A two-dimensional donor with Rashba coupling, in an in-plane Zeeman field

In effective atomic units, H = ½p² + (σ_xp_y − σ_yp_x) − 0.1σ_x − 1/r, with Pauli matrices σ. Enclose E, the lowest level with even parity under x → −x combined with σ_x, in the 2D continuum.

Bounds are rounded outwards (lower ones down, upper ones up), and each ε up to which W ≥ 0 is proved is rounded down. Gaps and percentages come from the printed numbers.

Without the attraction, H₀ has the lowest band ½p² − √((p_y − 0.1)² + p_x²). At its minimum the spin lies along the field, and the energy is E₀ = −1²/2 − 0.1 = −0.6. Below, a label (m, spin) stands for its normalized projection on the mirror sector, so that m = 0 with ↑ has the spinor (|↑⟩ + |↓⟩)/√2.

Absorbing the coupling into a matrix gauge field costs at most (1 + 1)/2, so the diamagnetic inequality gives E ≥ −2 − 1 − 0.1 = −3.1. Giving 0.33p² to the attraction puts its lowest level in this sector, n = 1/2, at −2/0.66. Then the band of H₀ − 0.33p² starts at −1²/0.68 − 0.1 = −267/170. Together, E ≥ −4.601. From above, the trial function e^(−λr) with n, m, spin = 1/2, 0, ↑ has ⟨H⟩ = 0.5λ² − 2λ − 0.1, and λ = 2 gives E ≤ −2.1.

To prove E ≥ ε, show that H − ε has no negative eigenvalue. For a share t of the kinetic energy, write H − ε = [t(p² + λ²)/2 − 1/r] + W. The bracket is diagonal in the Sturmians, which are Coulomb functions with the common exponent λ and ⟨1/r⟩ = 1. Its entries are tλn − 1, with n = radial nodes + |m| + ½, so only the first few are negative. If W ≥ 0, then W ≥ WP(PWP)⁻¹PW for any projector P (Aronszajn), and with P on a few Sturmians that leaves a finite matrix. For one function φ, with w = ⟨s, Wφ⟩ on each Sturmian s, the determinant changes sign, so that one negative eigenvalue is lifted, if ⟨φ, Wφ⟩ + Σw²/(tλn − 1) < 0. Sturmians left out of a table have w = 0.

Take t = 0.58, λ = 2.5 and ε = −3.14. Then the band of H₀ − 0.29p² starts at −1²/0.84 − 0.1 = −271/210. That is at least ε + tλ²/2 = −1.3275, so W ≥ 0. For the single Sturmian φ with n, m, spin = 1/2, 0, ↑,
  Wφ = [0.525/r + 0.015 + (σ_xp_y − σ_yp_x) − 0.1σ_x]φ.
The table has each operator's element between s and φ at λ = 1. By scaling, w is their sum with the weights 0.015/2.5 = 0.006, 1 and −0.1/2.5 = −0.04, plus 0.525 for s = φ.
s (n, m, spin) | overlap | σ_xp_y − σ_yp_x | σ_x | w | tλn − 1 | w²/(tλn − 1)
1/2, 0, ↑ | 1/2 | 0 | 1/2 | 0.5080 | −0.275 | −0.9384
3/2, 0, ↑ | −1/2 | 0 | −1/2 | 0.01700 | 1.175 | 2.5e-4
3/2, 1, ↓ | 0 | √2/2 | 0 | 0.7071 | 1.175 | 0.4255
The last column and ⟨φ, Wφ⟩ = 0.5080 add up to −0.0047 < 0. That lifts the bracket's only negative entry, so E ≥ −3.14.

A mixture φ = Σ c·s does better, at t = 0.7, λ = 1.8 and ε = −2.98. Then the band of H₀ − 0.35p² starts at −1²/0.6 − 0.1 = −53/30. That covers ε + tλ²/2 = −1.846. With ⟨X⟩ for ⟨s, Xφ⟩ at λ = 1.8,
  w = ⟨s, Wφ⟩ = 0.54·n·c + 1.36⟨1⟩ + ⟨σ_xp_y − σ_yp_x⟩ − 0.1⟨σ_x⟩.
s (n, m, spin) | c | ⟨1⟩ | ⟨σ_xp_y − σ_yp_x⟩ | ⟨σ_x⟩ | w | tλn − 1 | w²/(tλn − 1)
1/2, 0, ↑ | 20 | 4.7222 | −3.5355 | 4.7222 | 7.8145 | −0.37 | −165.04
3/2, 0, ↑ | 3 | −3.0556 | −1.2247 | −3.0556 | −2.6448 | 0.89 | 7.8595
3/2, 1, ↑ | 0 | 0 | 0 | −3.6855 | 0.36855 | 0.89 | 0.153
3/2, 1, ↓ | −5 | −3.6855 | 14.142 | 0 | 5.0797 | 0.89 | 28.993
5/2, 0, ↑ | 0 | −1.6667 | 3.5355 | −1.6667 | 1.4355 | 2.15 | 0.958
5/2, 1, ↑ | 0 | 0 | 0 | 1.0167 | −0.10167 | 2.15 | 0.00481
5/2, 1, ↓ | −1 | 1.0167 | 3.6742 | 0 | 3.7069 | 2.15 | 6.3912
7/2, 0, ↑ | 0 | 0 | 1.2247 | 0 | 1.2247 | 3.41 | 0.440
7/2, 1, ↑ | 0 | 0 | 0 | 0.78567 | −0.078567 | 3.41 | 0.00181
7/2, 1, ↓ | 0 | 0.78567 | 0 | 0 | 1.0685 | 3.41 | 0.335
Here Σ cw = 119.3 and the last column sums to −119.9. Their total is negative, so E ≥ −2.98.

Now P takes all Sturmians with n ≤ N. The upper bound is Rayleigh–Ritz's in the same shells, with its own λ, and both are checked in interval arithmetic.
N | functions | λ | t | lower | upper | gap/binding | seconds, given λ
1/2 | 1 | 2.5 | 0.58 | −3.14 | −2.10 | 0.44 | 0.009
3/2 | 4 | 2.4 | 0.58 | −2.977 | −2.932 | 0.019 | 0.009
5/2 | 9 | 2.4 | 0.58 | −2.96528 | −2.9617 | 0.0015 | 0.009
9/2 | 25 | 2.4 | 0.58 | −2.9645082 | −2.9644967 | 4.9e-6 | 0.01
13/2 | 49 | 2.4 | 0.58 | −2.964505646 | −2.964505612 | 1.4e-8 | 0.01
The binding energy obeys 2.364505612 ≤ E₀ − E ≤ 2.364505646, and relative gaps use its lower end. The earlier lower bounds fall short of the best upper one by 5.7% (diamagnetic inequality), 69% (shared kinetic energy), 7.4% (one-function projection) and 0.66% (mixture).

Perturbation theory from −2 adds −0.1 at first order, and −1 (|m| = 1) at second order. Its total, −3.100, is below the best lower bound by 5.7% of the binding energy.

At N = 5/2 and λ = 2.4, a small t leaves more Sturmians with tλn < 1, and a large t makes W ≥ 0 fail sooner:
t | 1/(tλ) | W ≥ 0 is proved up to ε = | lower
0.06 | 6.94 | −0.805 | none found
0.1 | 4.17 | −0.944 | none found
0.3 | 1.39 | −1.679 | −2.9726
0.58 | 0.718 | −2.961 | −2.96528
0.79 | 0.527 | −4.757 | −4.76

The best Ritz function's moments (uncertified), with the first trial's in brackets, are ⟨1/r⟩ ≈ 4.17 (4.00), ⟨r⟩ ≈ 0.469 (0.500), ⟨σ_xp_y − σ_yp_x⟩ ≈ −1.59 (0) and ⟨σ_x⟩ ≈ 0.826 (1.00). The weights of abs(m) = 0, 1 and 2 are 0.8131, 0.1868 and 4.4e-5.

Other levels, bounded the same way:
sector | level | lower | upper | level − E ≥ | ≤
odd mirror parity | 1 | −2.8034 | −2.8033 | 0.1611 | 0.1613

The sector's lowest level of H + gσ_x is concave in g, and its slope is the mean ⟨σ_x⟩. So the chords between lower bounds at ±g and E ≤ −2.964505612 enclose that mean.
g | lower at g | lower at −g | mean ≥ | ≤
0.03 | −2.939807902 | −2.989365142 | 0.8232 | 0.8287
0.003 | −2.962028466 | −2.966984443 | 0.82571 | 0.82628
0.0003 | −2.964257855 | −2.964753453 | 0.82585 | 0.82614